Weighted clusters for the spin-1 Heisenberg model on a modulated pyrochlore lattice, J = (−1, 0.5, 0.3)

Spins 1 sit on an infinite pyrochlore lattice with a periodic pattern of couplings. Its 3D cell has four sites (A1 to A4), and A4(0,1,0) is A4 shifted by (0,1,0) cells. Each cell's twelve bonds form three symmetry classes:
class 1, J₁ = −1: A1–A3, A1–A4(0,1,0), A2–A3(1,0,1), A2–A4 (making chains)
class 2, J₂ = 0.5: A1–A3(1,0,0), A1–A4, A2–A3, A2–A4(0,1,1) (making chains)
class 3, J₃ = 0.3: A1–A2, A1–A2(0,0,−1), A3–A4, A3–A4(−1,1,0) (making chains)
H = Σ J Sᵢ·Sⱼ counts each bond once, with ħ = 1. Bound the ground-state energy per site, e.

Bounds are rounded outwards (lower ones down, upper ones up). Gaps and percentages come from the printed numbers.

Let c₁, c₂, c₃ be the means of ⟨S·S⟩ over each class. Then e = −c₁ + 0.5 c₂ + 0.3 c₃. Adding angular momenta shows −c₁ ≥ −1 on a bond, 2c₂ + c₃ ≥ −4 on a three-arm star (A1, A2, A4, A3(1,0,0)) and 2c₂ + 2c₃ ≥ −5 on a four-arm star (A1, A2, A4, A2(0,0,−1), A3(1,0,0)). Multiplying by 1, 0.2 and 0.05 and summing gives e ≥ −2.0500.

Any state bounds e from above. These repeat a unit along the given cell vectors, perhaps with commuting or disjoint gates on top, so that interval arithmetic can evaluate them on the infinite lattice.
optimized unit | repeated by | e ≤
eight unentangled spins | (1,1,1) (1,−1,0) (0,0,1) | −1.8 + 10⁻⁶
eight spins with 24 commuting gates exp(−iθSᶻSᶻ), one a bond, in local axes | (1,1,1) (1,−1,0) (0,0,1) | −1.8672
two 8-site clusters | (1,−1,1) (1,−1,−1) (0,2,1) | −1.8378
two 8-site clusters joined by four 3-site gates | (1,−1,1) (1,−1,−1) (0,2,1) | −1.8539

For Anderson's cluster bound, spread one cell's total couplings, −4 for c₁, 2 for c₂ and 1.2 for c₃, over the matching terms in a cluster, to make an operator W. Averaged over its symmetry copies, ⟨W⟩ = 4e in the ground state, so e ≥ λ/4 for its lowest eigenvalue λ. The weights can be tuned, and other terms added with weights that cancel over equivalent places, since neither changes that average. These are six of 45 clusters tried with tuned weights, each the best trade-off of bound and simplicity in its size range, except V, picked as a weaker contrast:
I, a triangle with one of its ten neighbours: A1, A2, A4, A3(1,0,0)
II, A1 with four of its six neighbours: A1, A2, A2(0,0,−1), A4, A3(1,0,0)
III, a triangle with four of its ten neighbours: A1, A2, A4, A3, A3(1,0,0), A2(0,0,−1), A3(1,0,1)
IV, a class-1 bond with six of its eight neighbours: A1, A3, A2, A4, A2(0,0,−1), A4(−1,1,0), A1(−1,0,0), A3(1,0,0)
V, a tetrahedron with four of its twelve neighbours: A1, A2, A3, A4, A1(−1,0,0), A3(1,0,0), A2(0,−1,−1), A4(0,1,1)
VI, a class-1 bond with its eight neighbours: A1, A3, A2(0,0,−1), A4(−1,1,0), A4(0,1,0), A2(−1,0,−1), A1(−1,0,0), A3(1,0,0), A2, A4

The table has certified lower bounds on e, with the number of free weights in brackets. The gap is from a row's best bound to the best trial state's energy, relative to that energy's magnitude, 1.8672.
cluster | sites | bonds by class | equal weights | tuned weights | added pair terms | added four-site terms | gap | seconds
I | 4 | 1+2+1 | −2.0676 | −2.0674 (1) | −2.0674 (2) | none free | 11% | <0.1
II | 5 | 2+2+2 | −2.0054 | none free | none free | none free | 7.4% | <0.1
III | 7 | 4+3+3 | −2.0055 | −1.9821 (7) | −1.9752 (20) | −1.9752 (29) | 5.8% | 0.9
IV | 8 | 4+4+4 | −1.9723 | −1.9502 (4) | −1.9502 (10) | −1.9502 (16) | 4.4% | 1
V | 8 | 2+6+2 | −2.0179 | −2.0179 (1) | −2.0179 (2) | none free | 8.1% | 0.4
VI | 10 | 6+6+6 | −2.0023 | −1.9501 (7) | −1.9493 (20) | not run | 4.4% | 52
On VI, tuned weights close 39% of the gap from −2.0023 and added pair terms 0.59%. The 7 sites of III beat the 8 of V by 0.0427.

Number the sites of IV from 1 to 8. Each row's terms share its weight evenly.
for | terms | equal weight | mean in a ground state of that W | tuned weight
c₁ | 1–2 | −1 | 0.952 | −4.8
c₁ | 3–4 | −1 | 0.997 | 0.306
c₁ | 5–8, 6–7 | −2 | 0.998 | 0.494
c₂ | 1–4, 2–3 | 1 | −1.296 | 0.929
c₂ | 1–8, 2–7 | 1 | −1.236 | 1.071
c₃ | 1–3, 2–4 | 0.6 | −1.211 | 0.284
c₃ | 1–5, 2–6 | 0.6 | −1.143 | 0.916
Equal weights let c₁ be 0.952 on 1–2 but 0.998 on the equivalent 5–8. Tuning gives these two terms the weights −4.8 and 0.25, and both means become 0.989 in a mixture of the tuned W's lowest states. For total Sᶻ = 1, 2, 3, 4, 5, W's lowest levels are −7.8012, −7.8012, −7.8012, −7.8007, −6.4467, and no other sector goes below the least of them. With these rounded weights, interval Cholesky factorization proves W ≥ −7.8012, so e ≥ −1.9503. The table's −1.9502 comes from a separate certificate, with the weights tuned to seven decimals.

The best lower bound is the table's entry for VI with added pair terms, whose certificate isn't printed. So −1.9493 ≤ e ≤ −1.8672, which is 0.0672 to 0.1493 below the unentangled state's −1.8. Quantum Monte Carlo on 864 sites at temperature 1/20 gives an uncertified −1.8799 ± 0.0004, 85% of the way from the lower bound to the upper.
uncertified mean | optimum of cluster VI | best trial state | difference × coefficient in e
c₁ | 0.9905 | 0.9727 | 0.0178
c₂ | −1.2246 | −1.1373 | 0.0437
c₃ | −1.1548 | −1.0861 | 0.0206
The last column adds up to 0.0821, which is cluster VI's gap.

Retuning cluster IV, without added terms, at other values of J₂ gives these bounds, beside its uncertified means:
J₂ | e ≥ | c₁ | c₂ | c₃
−0.1 | −1.2545 | 0.98 | −1.07 | −1.27
0.1 | −1.4752 | 0.99 | −1.14 | −1.23
0.3 | −1.7083 | 0.99 | −1.19 | −1.19
0.7 | −2.1989 | 0.98 | −1.26 | −1.12
0.9 | −2.4527 | 0.97 | −1.28 | −1.10
1.3 | −2.9725 | 0.95 | −1.32 | −1.05
Used as a trial state at another J₂, the original ground state has energy e + (c₂)(J₂ − 0.5), which can't be below that row's bound. Since e ≤ −1.8672, J₂ = 1.3 gives c₂ ≥ (−2.9725 + 1.8672)/0.8 ≥ −1.382 and J₂ = −0.1 gives c₂ ≤ (−1.2545 + 1.8672)/(−0.6) ≤ −1.021.